# Turning a rounded numerical certificate into a proof: one B–C π bond and one lone pair of the molecule B=C1CN1

The molecule C₂H₄BN (SMILES B=C1CN1, with its heavy atoms numbered from the left). Bond lengths in Å: B–C2 1.37. We keep 4 electrons in 3 localized RHF/cc-pVDZ orbitals, and freeze the other 24. Filled in the mean field: 1 = sp(N), 2 = π(B–C2). Empty: 3 = π*(B–C2).

H = Σ h_pq E_pq + ½ Σ (pq|rs) (E_pq E_rs − δ_qr E_ps), where E_pq = a†_p↑ a_q↑ + a†_p↓ a_q↓. It is defined by these rounded integrals, in units of 10 millihartree, with h_pq = h_qp and (pq|rs) = (qp|rs) = (rs|pq). Any others are zero.
h11 = −176, h22 = −125, h33 = −93, h12 = 8, h13 = 5, h23 = 16
(11|11) = 74, (11|22) = 24, (11|33) = 25, (22|22) = 43, (22|33) = 43, (33|33) = 45
(13|13) = 2, (23|23) = 12
(11|12) = −1, (11|13) = −7, (11|23) = −6, (22|13) = 2, (22|23) = −5, (33|13) = 2, (33|23) = −3
(12|23) = 2

Proved bounds are rounded outwards, and the gaps between them come from the printed numbers. Means, estimates and other approximate numbers below are rounded one at a time, so a list of them can miss its exact total in the last digit, and one that shows as zero may just be small.

Let E be the lowest energy of 4 electrons with total spin 0. A numerical solver can find a sum of squares that nearly equals H − L, but its output is inexact, so it proves nothing as it stands. The aim is to repair it while giving up as little of L as possible. We keep very few digits here, so that the cost of each step shows.

## A trial state

H is small enough to diagonalize numerically, so we use the ground state and its energy to choose a short trial state, allowing up to nine configurations and 30 determinants in all. For an upper bound, mix these configurations, where |2↑↓⟩ means a†_1↑ a†_1↓ a†_2↑ a†_3↓ acting on the vacuum, and so on:
φ1 = |220⟩
φ2 = |202⟩
φ3 = |2↑↓⟩ − |2↓↑⟩
φ4 = |↑↓2⟩ − |↓↑2⟩
The determinant |220⟩ has the energy −2·176 − 2·125 + 74 + 43 + 4·24 = −389. By the Slater–Condon rules, the lower triangle of ⟨φi|H + 389|φj⟩ is
φ1: 0
φ2: 12, 66
φ3: −2, 2, 88
φ4: 0, 14, 4, 186
Take ψ = 100 φ1 − 18 φ2 + 2 φ3 + φ4. Then ⟨ψ|H + 389|ψ⟩ = −22710 and ⟨ψ|ψ⟩ = 10334, so E ≤ −389 − 22710/10334 ≤ −391.19.

## The solver's answer

Let e_pqrs = E_pq E_rs − δ_qr E_ps, n_p = E_pp and T_pq = E_pq + E_qp, with numbers in place of subscripts, as in e1123, let N count the electrons, and let S² be the square of their total spin. P_pp = a_p↓ a_p↑ and P_pq = a_q↓ a_p↑ + a_p↓ a_q↑ remove singlet pairs. R_pq = (√2 a_q↑ a_p↑, a_q↓ a_p↑ + a_q↑ a_p↓, √2 a_q↓ a_p↓) removes a triplet pair. Products of vectors are summed over their components. We give the solver a small penalty, refined over three runs, that favours using fewer operators. Here we let the solver use only the P and R and their adjoints. The solver says that H − L ≈ Σ G_XY X†Y + Z, with L = −391.23, where
Z = (N − 4)(−21.7 − 8.3 n1 + 26.1 n2 − 2.1 n3 + 6 T12 + 1.3 T13 − 2.8 T23) + 10.1 S²
vanishes on the states in question. G should be positive semidefinite, which would make the first part a sum of squares. It has these blocks, shown by their lower triangles.

Block 1:
P11: 0
P22: 0.1, 2.1
P33: 0.8, 11.6, 64.2
P12: 0, 0.2, 0.9, 0
P13: 0, 0.1, 0.7, 0, 0.1
P23: 0, −0.6, −0.6, 0, 0.8, 9.5

Block 2:
P11†: 105.8
P22†: −0.1, 3.8
P33†: 1.2, 0.4, 0.1
P12†: −7.1, −6.2, −0.9, 10.7
P13†: −8.3, 1.9, 0, −1.6, 26.2
P23†: 0, −1.6, 0.4, 1.4, −3.8, 13.5

Block 3:
R12†: 0.6
R13†: −1.6, 14.2
R23†: 0.7, −3, 0.9

## What is wrong with it

First, the identity isn't exact. To find the error ε = H − L − Z − Σ G X†Y, put everything in normal order, using
P_pr†P_qs = e_pqrs + e_psrq, halved for each P with two equal indices
R_pr†R_qs = e_pqrs − e_psrq
The adjoints of P and R give the same two-electron terms, along with one-electron terms and constants from their commutators. An operator and its adjoint have the same mean in a real state, so we count them together. For example, here are a few coefficients in H, less those in Z and in each block that has them:
e1111: 37 + 15.875 − 52.9 = −0.025
e1122: 24 − 12.75 − 10.7 − 0.6 = −0.05
e1133: 25 + 15.45 − 0.1 − 26.2 − 14.2 = −0.05
e2233: 43 − 18.95 − 9.5 − 13.5 − 0.9 = 0.15
e3333: 22.5 + 9.675 − 32.1 − 0.05 = 0.025
Altogether,
ε = −0.27 + 0.325 E11 − 0.2 E12 − 0.2 E13 − 0.075 E22 − 0.075 E33 − 0.025 e1111 + 0.2 e1112 − 0.05 e1122 − 0.05 e1133 − 0.2 e1223 + 0.025 e2222 + 0.15 e2233 + 0.025 e3333

Second, an optimal G has eigenvalues at zero, and rounding pushes some of them below it. The blocks' lowest eigenvalues, rounded down and checked exactly, are −0.07, −0.062 and −0.027.

## The crudest repair

The mean of each E is at most 2 in size, and that of each e at most 4. Adding up the sizes of the coefficients gives ε ≥ −0.27 − 2·0.875 − 4·0.725 = −4.92. A block whose lowest eigenvalue is −η is at least −η Σ X†X, and each X†X is at most its largest eigenvalue:
block 1: Σ X†X ≤ 1 + 1 + 1 + 2 + 2 + 2 = 9
block 2: Σ X†X ≤ 1 + 1 + 1 + 2 + 2 + 2 = 9
block 3: Σ X†X ≤ 6 + 6 + 6 = 18
So E ≥ −391.23 − 4.92 − 9·0.07 − 9·0.062 − 18·0.027 = −397.824.

## Using the number of pairs

That allows every term of ε to be as bad as the limits of 2 and 4 permit, all at once, although its mean in ψ is only about 0.03. A better way is to treat ε like a Hamiltonian. For a fixed number of particles it is a constant plus a sum over pairs, with its one-particle part shared among each particle's partners. So it is at least that constant, plus the number of singlet pairs times the lowest singlet eigenvalue of that two-particle matrix, and the same for triplets. Here the electrons form 3 singlet and 3 triplet pairs, and the 2 holes 1 and 0. With the eigenvalues rounded down,
by electrons, ε ≥ −0.27 − 3·0.107 − 3·0.015 = −0.636
by holes, ε ≥ 0.33 − 0.431 = −0.101

The same method applies to the sum of the terms −η Σ X†X, whose mean in ψ is about −0.34. By electrons, it is at least −1.044 − 3·0.032 + 3·0.178 = −0.606. By holes, it is at least −0.63 + 0.156 = −0.474. So E ≥ −391.23 − 0.101 − 0.474 = −391.805.

## Letting the pair blocks absorb the errors

An error only matters in the directions where G is nearly zero. Elsewhere G can absorb it for nothing. The blocks of P and R are themselves a two-particle matrix for electrons, and those of their adjoints are one for holes. So add ε, and the terms −η Σ X†X of all the other blocks, to one of these before taking its lowest eigenvalues.
With block 1, by electrons, the sum is at least −1.314 + 3·0.085 + 3·0.163 = −0.57.
With blocks 2 and 3, by holes, the sum is at least −0.3 − 0.025 = −0.325.
So E ≥ −391.23 − 0.325 = −391.555.
We try the remaining repairs only by holes.

## Raising only the cheap diagonal entries

Adding η to every diagonal entry of a block costs η times the mean of Σ X†X. It may be cheaper to raise only the entries that its negative directions need, and among those to prefer an X†X with a small mean in ψ.
In block 1 the means are about 1.00, 0.97, 0.03, 1.94, 0.06 and 0.00. Adding 0.04 for P11, 0.13 for P22, 0.04 for P12 and 0.03 for P13 makes it positive.
With these in place of the terms in η, the sum by holes is at least 0.02 − 0.261 = −0.241. So E ≥ −391.23 − 0.241 = −391.471.

## Writing out the squares instead

Another way to make a block positive is to write it as explicit squares. Complete the square on its largest diagonal entry, round the coefficients, and repeat until only rounding errors are left. Squares are positive however they are rounded, and what is left of the block joins ε.
block 1: 64.2|P33 + 0.01 P11 + 0.18 P22 + 0.01 P12 + 0.01 P13 − 0.01 P23|² + 9.49|P23 − 0.05 P22 + 0.08 P13|²
With no terms in η, the sum by holes is then at least 0.379783 − 0.479 = −0.099217. So E ≥ −391.23 − 0.099217 = −391.329217.

## What each repair costs

| repair | loss from L, in millihartree |
| --- | --- |
| adding up the sizes | 65.9 |
| counting pairs | 5.75 |
| absorbing the errors | 3.25 |
| raising only the cheap entries | 2.41 |
| writing out the squares | 0.992 |

## Result

So, rounding outwards, −391.33 ≤ E ≤ −391.19 is proved for this Hamiltonian. The window is 0.14 wide (about 1.4 millihartree). Diagonalizing in floating point gives E ≈ −391.23, which isn't part of the proof.

# The same method for the π and unpaired electrons of the radical anion of methyl isocyanide with its C1–H6 bond stretched to 1.95 Å

C₂H₃N⁻, the radical anion of methyl isocyanide (SMILES C[N+]#[C-], with its heavy atoms numbered from the left), with its C1–H6 bond stretched from 1.12 to 1.95 Å. Its heavy atoms lie in the xy plane. Bond lengths in Å: N–C3 1.29. We keep 3 electrons in 3 localized ROHF/6-31G* orbitals of the doublet, and freeze the other 20. Filled in the mean field: 1 = πz(N–C3). Half filled: 2 = sp(C1) + p(C3). Empty: 3 = πz*(N–C3).

H = Σ h_pq E_pq + ½ Σ (pq|rs) (E_pq E_rs − δ_qr E_ps), where E_pq = a†_p↑ a_q↑ + a†_p↓ a_q↓. It is defined by these rounded integrals, in units of 10 millihartree, with h_pq = h_qp and (pq|rs) = (qp|rs) = (rs|pq). Any others are zero.
h11 = −110, h22 = −73, h33 = −73, h13 = −3
(11|11) = 54, (11|22) = 36, (11|33) = 47, (22|22) = 43, (22|33) = 43, (33|33) = 54
(12|12) = 1, (13|13) = 12, (23|23) = 2
(11|13) = 8, (22|13) = −5, (33|13) = −3
(12|23) = −1

Let E be the lowest energy of 3 electrons with total spin 1/2.

## A trial state

H is small enough to diagonalize numerically, so we use the ground state and its energy to choose a short trial state, allowing up to nine configurations and 30 determinants in all. For an upper bound, mix these configurations, where |2↑0⟩ means a†_1↑ a†_1↓ a†_2↑ acting on the vacuum, and so on:
φ1 = |2↑0⟩
φ2 = |0↑2⟩
φ3 = |↑↑↓⟩ + |↑↓↑⟩ − 2|↓↑↑⟩
The determinant |2↑0⟩ has the energy −2·110 − 73 + 54 + 2·36 − 1 = −168. By the Slater–Condon rules, the lower triangle of ⟨φi|H + 168|φj⟩ is
φ1: 0
φ2: 12, 87
φ3: −3, 33, 255
Take ψ = 100 φ1 − 15 φ2 + 3 φ3. Then ⟨ψ|H + 168|ψ⟩ = −18900 and ⟨ψ|ψ⟩ = 10279, so E ≤ −168 − 18900/10279 ≤ −169.83.

## The solver's answer

Here we let the solver use only the P and R and their adjoints. The solver says that H − L ≈ Σ G_XY X†Y + Z, with L = −170.16, where
Z = (N − 3)(−20.8 + 7.8 n1 + 24.9 n2 + 13.8 n3 − 4 T13) + 4.7(S² − 0.75)
vanishes on the states in question. G should be positive semidefinite, which would make the first part a sum of squares. It has these blocks, shown by their lower triangles.

Block 1:
P11: 1
P22: 0.3, 0.1
P33: 5.6, 1.8, 32.4
P13: 0.2, 0.1, 1.1, 0

Block 2:
P12: 0
P23: −0.3, 6.6

Block 3:
R13: 4

Block 4:
P11†: 44.5
P22†: 0.7, 0.1
P33†: 6.4, 0.2, 1.1
P13†: 11.8, −1.1, −0.1, 22.2

Block 5:
P12†: 5.7
P23†: −0.7, 0.1

Block 6:
R13†: 1.6

## What is wrong with it

First, the identity isn't exact.
For example, here are a few coefficients in H, less those in Z and in each block that has them:
e1111: 27 − 4.275 − 0.5 − 22.25 = −0.025
e1133: 47 − 19.25 − 4 − 22.2 − 1.6 = −0.05
e1331: 12 + 4.7 + 4 − 22.2 + 1.6 = 0.1
e2222: 21.5 − 21.375 − 0.05 − 0.05 = 0.025
e3333: 27 − 10.275 − 16.2 − 0.55 = −0.025
Altogether,
ε = −0.015 + 0.075 E11 − 0.025 E22 + 0.075 E33 − 0.025 e1111 − 0.05 e1122 − 0.05 e1133 + 0.1 e1331 + 0.025 e2222 − 0.05 e2233 − 0.025 e3333

Second, an optimal G has eigenvalues at zero, and rounding pushes some of them below it. The blocks' lowest eigenvalues, rounded down and checked exactly, are −0.064, −0.014, 4, −0.016, 0.013 and 1.6.

## The crudest repair

Adding up the sizes of the coefficients gives ε ≥ −0.015 − 2·0.175 − 4·0.325 = −1.665. A block whose lowest eigenvalue is −η is at least −η Σ X†X, and each X†X is at most its largest eigenvalue:
block 1: Σ X†X ≤ 1 + 1 + 1 + 2 = 5
block 2: Σ X†X ≤ 2 + 2 = 4
block 4: Σ X†X ≤ 1 + 1 + 1 + 2 = 5
So E ≥ −170.16 − 1.665 − 5·0.064 − 4·0.014 − 5·0.016 = −172.281.

## Using the number of pairs

That allows every term of ε to be as bad as the limits of 2 and 4 permit, all at once, although its mean in ψ is only about −0.04. A better way is to treat ε like a Hamiltonian. Here the electrons form 1.5 singlet and 1.5 triplet pairs, and the 3 holes 1.5 and 1.5. With the eigenvalues rounded down,
by electrons, ε ≥ −0.015 − 1.5·0.025 − 1.5·0.075 = −0.165
by holes, ε ≥ −0.615 + 1.5·0.175 + 1.5·0.125 = −0.165

The same method applies to the sum of the terms −η Σ X†X, whose mean in ψ is about −0.09. By electrons, it is at least −0.08 − 1.5·0.128 + 1.5·0.024 = −0.236. By holes, it is at least −0.376 − 1.5·0.018 + 1.5·0.117 = −0.2275. So E ≥ −170.16 − 0.165 − 0.2275 = −170.5525.

## Letting the pair blocks absorb the errors

The blocks of P and R are themselves a two-particle matrix for electrons, and those of their adjoints are one for holes. So add ε, and the terms −η Σ X†X of all the other blocks, to one of these before taking its lowest eigenvalues.
With blocks 1, 2 and 3, by electrons, the sum is at least −0.095 − 1.5·0.029 − 1.5·0.001 = −0.14.
With blocks 4, 5 and 6, by holes, the sum is at least −0.991 + 1.5·0.248 + 1.5·0.292 = −0.181.
So E ≥ −170.16 − 0.14 = −170.3.
We try the remaining repairs only by electrons.

## Raising only the cheap diagonal entries

In block 4 the means are about 0.02, 0.00, 0.97 and 0.01. Adding 0.05 for P22† makes it positive.
With these in place of the terms in η, the sum by electrons is at least −0.065 − 1.5·0.028 = −0.107. So E ≥ −170.16 − 0.107 = −170.267.

## Writing out the squares instead

block 4: 44.5|P11† + 0.02 P22† + 0.14 P33† + 0.27 P13†|² + 19|P13† − 0.07 P22† − 0.09 P33†|²
With no terms in η, the sum by electrons is then at least −0.0401 − 1.5·0.182 − 1.5·0.161 = −0.5546. So E ≥ −170.16 − 0.5546 = −170.7146.

## What each repair costs

| repair | loss from L, in millihartree |
| --- | --- |
| adding up the sizes | 21.2 |
| counting pairs | 3.93 |
| absorbing the errors | 1.40 |
| raising only the cheap entries | 1.07 |
| writing out the squares | 5.55 |

## Result

So, rounding outwards, −170.27 ≤ E ≤ −169.83 is proved for this Hamiltonian. The window is 0.44 wide (about 4.4 millihartree). Diagonalizing in floating point gives E ≈ −169.85, which isn't part of the proof.

# The same method for 5 electrons in 4 orbitals of OF at 2.70 Å

OF, with its nuclei 2.70 Å apart along z. We keep 5 electrons in 4 localized ROHF/cc-pVTZ orbitals of the doublet, and freeze the other 12. Filled in the mean field: 1 = px(F), 2 = σ(O–F). Half filled: 3 = py(O). Empty: 4 = σ*(O–F). Only the repulsion integrals that round to at least 20 millihartree in size are kept, and the mean field of the others is included in h.

H = Σ h_pq E_pq + ½ Σ (pq|rs) (E_pq E_rs − δ_qr E_ps), where E_pq = a†_p↑ a_q↑ + a†_p↓ a_q↓. It is defined by these rounded integrals, in units of 10 millihartree, with h_pq = h_qp and (pq|rs) = (qp|rs) = (rs|pq). Any others are zero.
h11 = −283, h22 = −247, h33 = −197, h44 = −230, h24 = 42
(11|11) = 91, (11|22) = 56, (11|33) = 19, (11|44) = 44, (22|22) = 52, (22|33) = 38, (22|44) = 50, (33|33) = 86, (33|44) = 55, (44|44) = 55
(12|12) = 3, (14|14) = 2, (24|24) = 28, (34|34) = 3
(11|24) = −29, (22|24) = −10, (33|24) = 25, (44|24) = 5
(12|14) = −2, (23|34) = 2

Let E be the lowest energy of 5 electrons with total spin 1/2.

## A trial state

H is small enough to diagonalize numerically, so we use the ground state and its energy to choose a short trial state, allowing up to nine configurations and 30 determinants in all. For an upper bound, mix these configurations, where |22↑0⟩ means a†_1↑ a†_1↓ a†_2↑ a†_2↓ a†_3↑ acting on the vacuum, and so on:
φ1 = |22↑0⟩
φ2 = |20↑2⟩
φ3 = |2↑↓↑⟩ − |2↓↑↑⟩
The determinant |22↑0⟩ has the energy −2·283 − 2·247 − 197 + 91 + 52 + 4·56 + 2·19 + 2·38 − 2·3 = −782. By the Slater–Condon rules, the lower triangle of ⟨φi|H + 782|φj⟩ is
φ1: 0
φ2: 28, 22
φ3: 3, −18, −13
Take ψ = 10 φ1 − 8 φ2 − 5 φ3. Then ⟨ψ|H + 782|ψ⟩ = −5137 and ⟨ψ|ψ⟩ = 214, so E ≤ −782 − 5137/214 ≤ −806.00.

## The solver's answer

S_pq = ½ a_p† σ a_q, with σ the Pauli matrices, is a spin vector. The solver says that H − L ≈ Σ G_XY X†Y + Z, with L = −806.49, where
Z = (N − 5)(−133.8 + 22.4 n1 + 20.3 n2 + 18.7 n3 + 21.9 n4 − 3 T24) + 0.4(S² − 0.75)
vanishes on the states in question. G should be positive semidefinite, which would make the first part a sum of squares. It has these blocks, shown by their lower triangles.

Block 1:
P22: 0.9
P33: 2.9, 9.1
P44: 1.9, 6.1, 4
P24: 1.2, 3.9, 2.6, 1.7

Block 2:
P23: 1
P34: 1.9, 3.3

Block 3:
P11†: 32.7
P22†: 3, 12.3
P33†: 0, −2.9, 6.2
P44†: 2, 6.7, −3.1, 4
P24†: −2, −7.4, −1.9, −3, 6.8

Block 4:
P12†: 7.6
P14†: −5.8, 4.5

Block 5:
P13†: 0.2

Block 6:
R12†: 4.8
R14†: −3.5, 2.6

Block 7:
n1: 7.1
n2: 0.5, 0
E24: −9.2, −0.6, 12
n3: −11.1, −0.7, 14.4, 17.3
E42: −7.5, −0.5, 9.7, 11.7, 7.9
n4: −3.6, −0.2, 4.7, 5.6, 3.8, 1.8

Block 8:
E12: 0.2
E14: 0.3, 0.4

Block 9:
S11: 0.1
S22: −0.3, 0.9
S24: 0.1, −0.3, 0.1
S33: −0.2, 0.7, −0.2, 0.5
S42: 0, −0.1, 0, −0.1, 0

## What is wrong with it

First, the identity isn't exact. To find the error ε = H − L − Z − Σ G X†Y, put everything in normal order, using
P_pr†P_qs = e_pqrs + e_psrq, halved for each P with two equal indices
R_pr†R_qs = e_pqrs − e_psrq
E_qp†E_rs = e_pqrs + δ_qr E_ps
S_qp†S_rs = ¾ δ_qr E_ps − ¼ e_pqrs − ½ e_psrq
For example, here are a few coefficients in H, less those in Z and in each block that has them:
e1111: 45.5 − 22.1 − 16.35 − 7.1 + 0.075 = 0.025
e1221: 3 + 0.4 − 7.6 + 4.8 − 0.2 − 0.3 = 0.1
e2442: 28 + 0.4 − 1.7 − 6.8 − 19.9 + 0.025 = 0.025
e2444: 10 + 6 − 5.2 + 6 − 17 = −0.2
e3333: 43 − 18.4 − 4.55 − 3.1 − 17.3 + 0.375 = 0.025
Altogether,
ε = −0.01 + 0.125 E11 + 0.025 E22 + 0.05 E24 + 0.025 E33 − 0.075 E44 + 0.025 e1111 − 0.05 e1122 + 0.05 e1124 + 0.1 e1221 + 0.1 e1241 + 0.1 e1441 + 0.075 e2222 − 0.05 e2233 − 0.05 e2244 + 0.1 e2332 − 0.1 e2334 − 0.15 e2433 + 0.025 e2442 − 0.2 e2444 + 0.025 e3333 + 0.1 e3344 + 0.1 e3443 + 0.1 e4444

Second, an optimal G has eigenvalues at zero, and rounding pushes some of them below it. The blocks' lowest eigenvalues, rounded down and checked exactly, are −0.073, −0.071, −0.062, 0.046, 0.2, 0.031, −0.094, −0.017 and −0.047.

## The crudest repair

Adding up the sizes of the coefficients gives ε ≥ −0.01 − 2·0.3 − 4·1.5 = −6.61. A block whose lowest eigenvalue is −η is at least −η Σ X†X, and each X†X is at most its largest eigenvalue:
block 1: Σ X†X ≤ 1 + 1 + 1 + 2 = 5
block 2: Σ X†X ≤ 2 + 2 = 4
block 3: Σ X†X ≤ 1 + 1 + 1 + 1 + 2 = 6
block 7: Σ X†X ≤ 4 + 4 + 2 + 4 + 2 + 4 = 20
block 8: Σ X†X ≤ 2 + 2 = 4
block 9: Σ X†X ≤ 0.75 + 0.75 + 1.5 + 0.75 + 1.5 = 5.25
So E ≥ −806.49 − 6.61 − 5·0.073 − 4·0.071 − 6·0.062 − 20·0.094 − 4·0.017 − 5.25·0.047 = −816.31575.

## Using the number of pairs

That allows every term of ε to be as bad as the limits of 2 and 4 permit, all at once, although its mean in ψ is only about 0.14. A better way is to treat ε like a Hamiltonian. Here the electrons form 4 singlet and 6 triplet pairs, and the 3 holes 1.5 and 1.5. With the eigenvalues rounded down,
by electrons, ε ≥ −0.01 − 4·0.104 − 6·0.141 = −1.272
by holes, ε ≥ −0.41 + 1.5·0.05 − 1.5·0.064 = −0.431

The same method applies to the sum of the terms −η Σ X†X, whose mean in ψ is about −1.29. By electrons, it is at least −0.372 − 4·0.455 − 6·0.055 = −2.522. By holes, it is at least −2.153 − 1.5·0.036 + 1.5·0.29 = −1.772. So E ≥ −806.49 − 0.431 − 1.772 = −808.693.

## Letting the pair blocks absorb the errors

The blocks of P and R are themselves a two-particle matrix for electrons, and those of their adjoints are one for holes. So add ε, and the terms −η Σ X†X of all the other blocks, to one of these before taking its lowest eigenvalues.
With blocks 1 and 2, by electrons, the sum is at least −0.382 − 4·0.303 − 6·0.195 = −2.764.
With blocks 3, 4, 5 and 6, by holes, the sum is at least −2.563 + 1.5·0.251 + 1.5·0.369 = −1.633.
So E ≥ −806.49 − 1.633 = −808.123.
We try the remaining repairs only by holes.

## Raising only the cheap diagonal entries

In block 1 the means are about 0.47, 0.00, 0.30 and 0.12. Adding 0.02 for P22, 0.16 for P33, 0.04 for P44 and 0.01 for P24 makes it positive.
In block 2 the means are about 0.93 and 0.42. Adding 0.1 for P23 makes it positive.
In block 7 the means are about 4.00, 2.10, 0.71, 1.00, 1.05 and 1.43. Adding 0.04 for n1, 0.13 for n2, 0.13 for n3 and 0.12 for n4 makes it positive.
In block 8 the means are about 0.00 and 0.00. Adding 0.03 for E12 makes it positive.
In block 9 the means are about 0.00, 0.18, 0.54, 0.75 and 0.79. Adding 0.03 for S11, 0.08 for S22, 0.02 for S24, 0.02 for S33 and 0.07 for S42 makes it positive.
With these in place of the terms in η, the sum by holes is at least −2.53 + 1.5·0.247 + 1.5·0.365 = −1.612. So E ≥ −806.49 − 1.612 = −808.102.

## Writing out the squares instead

block 1: 9.1|P33 + 0.32 P22 + 0.67 P44 + 0.43 P24|²
block 2: 3.3|P34 + 0.58 P23|²
block 7: 17.3|n3 − 0.64 n1 − 0.04 n2 + 0.83 E24 + 0.68 E42 + 0.32 n4|²
block 8: 0.4|E14 + 0.75 E12|²
block 9: 0.9|S22 − 0.33 S11 − 0.33 S24 + 0.78 S33 − 0.11 S42|²
With no terms in η, the sum by holes is then at least −0.25657 − 1.5·0.047 − 1.5·0.038 = −0.38407. So E ≥ −806.49 − 0.38407 = −806.87407.

## What each repair costs

| repair | loss from L, in millihartree |
| --- | --- |
| adding up the sizes | 98.3 |
| counting pairs | 22.0 |
| absorbing the errors | 16.3 |
| raising only the cheap entries | 16.1 |
| writing out the squares | 3.84 |

## Result

So, rounding outwards, −806.88 ≤ E ≤ −806.00 is proved for this Hamiltonian. The window is 0.88 wide (about 8.8 millihartree). Diagonalizing in floating point gives E ≈ −806.15, which isn't part of the proof.

# The same method for 3 electrons in 3 orbitals of HBe···H···H with H1 1.29 Å from Be and 2.07 Å from H4

The reacting complex HBe···H···H, with H1 1.29 Å from Be and 2.07 Å from H4, in a straight line. We keep 3 electrons in 3 localized ROHF/6-31G* orbitals of the doublet, and freeze the other 4. Filled in the mean field: 1 = σ(H1–Be). Half filled: 2 = s(H4). Empty: 3 = σ*(H1–Be).

H = Σ h_pq E_pq + ½ Σ (pq|rs) (E_pq E_rs − δ_qr E_ps), where E_pq = a†_p↑ a_q↑ + a†_p↓ a_q↓. It is defined by these rounded integrals, in millihartree, with h_pq = h_qp and (pq|rs) = (qp|rs) = (rs|pq). Any others are zero.
h11 = −1281, h22 = −932, h33 = −503, h12 = −3, h13 = −146, h23 = −6
(11|11) = 571, (11|22) = 233, (11|33) = 533, (22|22) = 623, (22|33) = 218, (33|33) = 537
(12|12) = 9, (13|13) = 126, (23|23) = 3
(11|12) = −36, (11|13) = 107, (11|23) = 2, (22|12) = 39, (22|13) = 38, (22|23) = −21, (33|12) = −33, (33|13) = 119, (33|23) = 1
(12|13) = −2, (12|23) = −2, (13|23) = −12

Let E be the lowest energy of 3 electrons with total spin 1/2.

## A trial state

H is small enough to diagonalize numerically, so we use the ground state and its energy to choose a short trial state, allowing up to nine configurations and 30 determinants in all. For an upper bound, mix these configurations, where |2↑0⟩ means a†_1↑ a†_1↓ a†_2↑ acting on the vacuum, and so on:
φ1 = |2↑0⟩
φ2 = |0↑2⟩
The determinant |2↑0⟩ has the energy −2·1281 − 932 + 571 + 2·233 − 9 = −2466. By the Slater–Condon rules, the lower triangle of ⟨φi|H + 2466|φj⟩ is
φ1: 0
φ2: 126, 1498
Take ψ = 50 φ1 − 4 φ2. Then ⟨ψ|H + 2466|ψ⟩ = −26432 and ⟨ψ|ψ⟩ = 2516, so E ≤ −2466 − 26432/2516 ≤ −2476.5.

## The solver's answer

The solver says that H − L ≈ Σ G_XY X†Y + Z, with L = −2476.8, where
Z = (N − 3)(−779 + 296 n1 + 89 n2 + 280 n3 − 15 T12 + 66 T13 − 7 T23) + (S² − 0.75)
vanishes on the states in question. G should be positive semidefinite, which would make the first part a sum of squares. It has these blocks, shown by their lower triangles.

Block 1:
P22: 1
P33: 1, 1

Block 2:
R13: 129
R23: −10, 1

Block 3:
P11†: 1
P22†: 9, 136
P33†: 0, 1, 0
P12†: 1, 19, 0, 3
P13†: 0, 2, 0, 0, 0

Block 4:
n1: 39
E12: −17, 8
E13: 12, −2, 335
E21: 0, 0, −1, 0
n2: −77, 34, −25, 1, 154
E23: 7, −3, −28, 0, −14, 4
E31: 1, 0, 28, 0, −2, −2, 2
E32: 0, 0, −4, 0, 0, 0, 0, 0
n3: 38, −17, 12, 0, −76, 7, 1, 0, 37

Block 5:
S11: 65
S12: 7, 1
S13: −41, −5, 546
S21: 0, 0, 1, 0
S22: 0, 0, 4, 0, 0
S23: 3, 0, −14, 0, 0, 0
S31: 4, 0, −46, 0, 0, 1, 4
S32: 0, 0, 6, 0, 0, 0, −1, 0
S33: −56, −5, −59, 0, −1, −1, 5, −1, 65

## What is wrong with it

First, the identity isn't exact.
For example, here are a few coefficients in H, less those in Z and in each block that has them:
e1112: −72 + 30 − 2 + 34 + 10.5 = 0.5
e1123: 4 + 14 − 14 − 3.5 = 0.5
e1221: 9 + 1 − 3 − 8 + 0.25 = −0.75
e1233: −66 + 30 + 20 + 34 − 17.5 = 0.5
e3333: 268.5 − 279.25 − 0.5 − 37 + 48.75 = 0.5
Altogether,
ε = −2.45 + 0.5 E11 − 3 E12 + 0.5 E22 + E23 + E33 − 0.5 e1111 + 0.5 e1112 + 0.5 e1113 + 0.5 e1123 − 0.5 e1133 − 0.5 e1213 − 0.75 e1221 + 0.5 e1231 − 2 e1232 + 0.5 e1233 + e1313 − 1.5 e1323 + 0.5 e1331 − 0.5 e1332 − e1333 + 0.75 e2222 + e2323 − e2333 + 0.5 e3333

Second, an optimal G has eigenvalues at zero, and rounding pushes some of them below it. The blocks' lowest eigenvalues, rounded down and checked exactly, are 0, 0.22, −0.31, −0.89 and −1.12.

## The crudest repair

Adding up the sizes of the coefficients gives ε ≥ −2.45 − 2·6 − 4·14.5 = −72.45. A block whose lowest eigenvalue is −η is at least −η Σ X†X, and each X†X is at most its largest eigenvalue:
block 3: Σ X†X ≤ 1 + 1 + 1 + 2 + 2 = 7
block 4: Σ X†X ≤ 4 + 2 + 2 + 2 + 4 + 2 + 2 + 2 + 4 = 24
block 5: Σ X†X ≤ 0.75 + 1.5 + 1.5 + 1.5 + 0.75 + 1.5 + 1.5 + 1.5 + 0.75 = 11.25
So E ≥ −2476.8 − 72.45 − 7·0.31 − 24·0.89 − 11.25·1.12 = −2585.38.

## Using the number of pairs

That allows every term of ε to be as bad as the limits of 2 and 4 permit, all at once, although its mean in ψ is only about −1.3. A better way is to treat ε like a Hamiltonian. Here the electrons form 1.5 singlet and 1.5 triplet pairs, and the 3 holes 1.5 and 1.5. With the eigenvalues rounded down,
by electrons, ε ≥ −2.45 − 1.5·1.42 − 1.5·0.35 = −5.105
by holes, ε ≥ 1.55 − 1.5·2.91 − 1.5·2.03 = −5.86

The same method applies to the sum of the terms −η Σ X†X, whose mean in ψ is about −12.5. By electrons, it is at least −2.17 − 1.5·5.14 − 1.5·2.23 = −13.225. By holes, it is at least −10.68 − 1.5·2.35 + 1.5·0.71 = −13.14. So E ≥ −2476.8 − 5.105 − 13.14 = −2495.045.

## Letting the pair blocks absorb the errors

The blocks of P and R are themselves a two-particle matrix for electrons, and those of their adjoints are one for holes. So add ε, and the terms −η Σ X†X of all the other blocks, to one of these before taking its lowest eigenvalues.
With blocks 1 and 2, by electrons, the sum is at least −4.62 − 1.5·6.36 − 1.5·1.08 = −15.78.
With block 3, by holes, the sum is at least −9.13 − 1.5·3.98 − 1.5·1.32 = −17.08.
So E ≥ −2476.8 − 15.78 = −2492.58.
We try the remaining repairs only by electrons.

## Raising only the cheap diagonal entries

In block 3 the means are about 0.01, 0.00, 0.99, 0.01 and 0.00. Adding 0.2 for P11†, 0.1 for P33†, 0.6 for P12† and 0.5 for P13† makes it positive.
In block 4 the means are about 3.97, 0.01, 0.01, 0.99, 1.00, 0.01, 1.99, 0.99 and 0.03. Adding 0.9 for E21, 2 for E23, 0.8 for E31, 0.7 for E32 and 1.6 for n3 makes it positive.
In block 5 the means are about 0.00, 0.00, 0.01, 0.75, 0.75, 0.00, 1.49, 0.75 and 0.00. Adding 3.3 for S11, 2.1 for S12, 0.1 for S21, 0.6 for S22, 0.8 for S23, 0.9 for S31 and 0.7 for S32 makes it positive.
With these in place of the terms in η, the sum by electrons is at least −4.95 − 1.5·5.29 − 1.5·0.44 = −13.545. So E ≥ −2476.8 − 13.545 = −2490.345.

## Writing out the squares instead

block 3: 136|P22† + 0.07 P11† + 0.01 P33† + 0.14 P12† + 0.01 P13†|²
block 4: 335|E13 + 0.04 n1 − 0.01 E12 − 0.07 n2 − 0.08 E23 + 0.08 E31 − 0.01 E32 + 0.04 n3|² + 152|n2 − 0.5 n1 + 0.22 E12 + 0.01 E21 − 0.1 E23 − 0.49 n3|²
block 5: 546|S13 − 0.08 S11 − 0.01 S12 + 0.01 S22 − 0.03 S23 − 0.08 S31 + 0.01 S32 − 0.11 S33|² + 61.5|S11 + 0.11 S12 + 0.01 S22 + 0.03 S23 + 0.01 S31 + 0.01 S32 − 0.99 S33|²
With no terms in η, the sum by electrons is then at least −1.4884 − 1.5·7.67 − 1.5·1.27 = −14.8984. So E ≥ −2476.8 − 14.8984 = −2491.6984.

## What each repair costs

| repair | loss from L, in millihartree |
| --- | --- |
| adding up the sizes | 109 |
| counting pairs | 18.2 |
| absorbing the errors | 15.8 |
| raising only the cheap entries | 13.5 |
| writing out the squares | 14.9 |

## Result

So, rounding outwards, −2490.4 ≤ E ≤ −2476.5 is proved for this Hamiltonian. The window is 13.9 millihartree wide. Diagonalizing in floating point gives E ≈ −2476.7, which isn't part of the proof.